Density-matrix conditions for a seven-site cluster with seven bonds in the attractive Hubbard model

The seven sites have one orbital each, and the seven bonds are 1–2–3, 4–5, 6–7, 1–3, 1–4 and 1–6. The Hamiltonian is H = −t Σ hᵢⱼ + U Σ nᵢ↑nᵢ↓, where hᵢⱼ = Σσ (c†ᵢσ cⱼσ + h.c.) hops along a bond. Here t = −1 and U = −2, so energies are in units of |t|.

We bound E₀, the lowest energy of this finite lattice model with eight electrons and any spin, by minimizing ⟨H⟩ under conditions that every two-electron density matrix obeys. The dual solutions are verified in interval arithmetic.

Bounds are rounded outwards (lower ones down, upper ones up). Gaps, gains and their percentages come from the printed numbers.

The one-electron levels are −2, −1 (twice), −0.414, 1 (twice) and 2.414, so eight free electrons close a shell below a gap of 1.414. The best determinant found gives E₀ ≤ −13.5056 and a Lanczos vector of spin 0 over 1225 determinants gives E₀ ≤ −14.0157, a correlation energy of 0.5101.

Averaged over spin rotations and the four permutations of the sites that preserve H, the one- and two-electron density matrices have 245 distinct entries, which fix ⟨H⟩ and are tied by ⟨Σnᵢ⟩ = 8 and ⟨c†c(Σnᵢ − 8)⟩ = 0. Condition D asks for ⟨A†A⟩ ≥ 0 for every combination A of products cc, which gives blocks of 28 singlet and 21 triplet pairs. Alone, it lets all 28 electron pairs take the ground state of two electrons with the one-body terms divided by 7. That energy is at least −2.1021 for a singlet and −0.4286 for a triplet, so E₀ ≥ 28×(−2.1021) = −58.8588. This puts 5.68 electrons in one orbital.

Q does the same for c†c†, and G for c†c less a constant, with 49 charge and 49 spin operators. T1 and T2 ask for ⟨A†A + AA†⟩ ≥ 0 with A made of ccc or of c†cc, in which three-electron terms cancel; T2 has 343 spin-½ and 147 spin-3/2 operators. Symmetry splits the blocks further.

conditions | largest block | seconds | E₀ ≥ | gap/correlation energy
DQ | 14 | 0.1 | −33.150 | 3751%
DG | 21 | 0.2 | −14.0766 | 12%
DQG | 21 | 0.2 | −14.0458 | 5.9%
DQG + T1 | 40 | 0.4 | −14.0283 | 2.5%
DQG + T2 terms within a bond | 25 | 0.2 | −14.0456 | 5.9%
DQG + T2 terms on any two sites | 55 | 0.4 | −14.0287 | 2.5%
DQG + T1 + T2 | 124 | 2.7 | −14.0174 | 0.33%

The optima found violate the missing conditions by these lowest eigenvalues, for A with a unit vector of coefficients over distinct products of spin orbitals.

optimum | Q (singlet, triplet) | G (charge, spin) | T1 (spin ½, 3/2) | T2 (spin ½, 3/2)
D | −2.2, −2.2 | −5.4, −17 | −2.5, −2.5 | −17, −17
DQ | imposed | −2.0, −2.0 | −0.50, −0.50 | −2.0, −2.0
DG | −0.029, −0.0072 | imposed | −0.024, −0.0073 | −0.037, −0.021
DQG | imposed | imposed | −0.0088, −0.0034 | −0.011, −0.0076
DQG + T1 | imposed | imposed | imposed | −0.0044, −0.0021

A most violated T2 operator at the DQG optimum has 1%, 35% and 64% of its weight on one, two and three sites. Of the 0.0284 that T1 and T2 gain together, T1 alone brings 62% and T2 within bonds 1%. Taking one block out of DQG lowers its unrounded bound by 18.932 for G's spin block, 0.013 for G's charge block, 0.012 for D's singlets, 0.010 for Q's singlets and 0.002 for Q's triplets, and by under 0.001 for D's triplets. Some of the uncertified optimal moments compare with the symmetry-averaged trial state's as follows.

moment | DQ | DQG | all five | trial state
⟨n₁⟩ | 1.266 | 1.240 | 1.253 | 1.254
⟨n₂⟩ | 1.155 | 1.289 | 1.290 | 1.290
⟨n₄⟩ | 1.144 | 0.907 | 0.904 | 0.903
⟨n₅⟩ | 1.068 | 1.183 | 1.180 | 1.180
⟨n₁↑n₁↓⟩ | 2.048 | 0.439 | 0.434 | 0.434
⟨n₂↑n₂↓⟩ | 2.251 | 0.480 | 0.476 | 0.476
⟨n₄↑n₄↓⟩ | 2.255 | 0.297 | 0.292 | 0.291
⟨n₅↑n₅↓⟩ | 2.389 | 0.453 | 0.449 | 0.449
⟨h₁₂⟩ | −0.171 | −1.074 | −1.090 | −1.091
⟨h₁₄⟩ | −0.287 | −0.732 | −0.713 | −0.711
⟨h₂₃⟩ | −0.196 | −1.338 | −1.344 | −1.345
⟨h₄₅⟩ | −0.181 | −1.650 | −1.665 | −1.667
⟨S₁·S₂⟩ | −0.009 | −0.089 | −0.094 | −0.094
⟨S₁·S₄⟩ | −0.027 | −0.037 | −0.043 | −0.043
⟨S₂·S₃⟩ | −0.010 | −0.129 | −0.131 | −0.132
⟨S₄·S₅⟩ | −0.009 | −0.178 | −0.182 | −0.182
natural occupation 3 | 1.213 | 1.913 | 1.913 | 1.913
natural occupation 4 | 1.028 | 1.897 | 1.903 | 1.904
natural occupation 5 | 1.000 | 0.112 | 0.102 | 0.100
natural occupation 6 | 1.000 | 0.107 | 0.101 | 0.100

As U varies, the first three rungs give these lower bounds.

U | best determinant | trial spin | E₀ ≤ | DQ | DG | DQG | last gap/correlation energy
−4 | −19.132 | 0 | −20.205 | −64.911 | −20.400 | −20.320 | 11%
1 | −6.5198 | 0 | −6.6557 | −6.913 | −6.677 | −6.6624 | 4.9%
2 | −4.215 | 0 | −4.739 | −5.385 | −4.839 | −4.769 | 5.7%
4 | −0.368 | 0 | −1.495 | −2.780 | −1.970 | −1.632 | 12%
8 | 5.012 | 0 | 3.724 | 1.744 | 1.956 | 3.306 | 32%
16 | 13.678 | 0 | 12.578 | 10.081 | 7.690 | 11.827 | 68%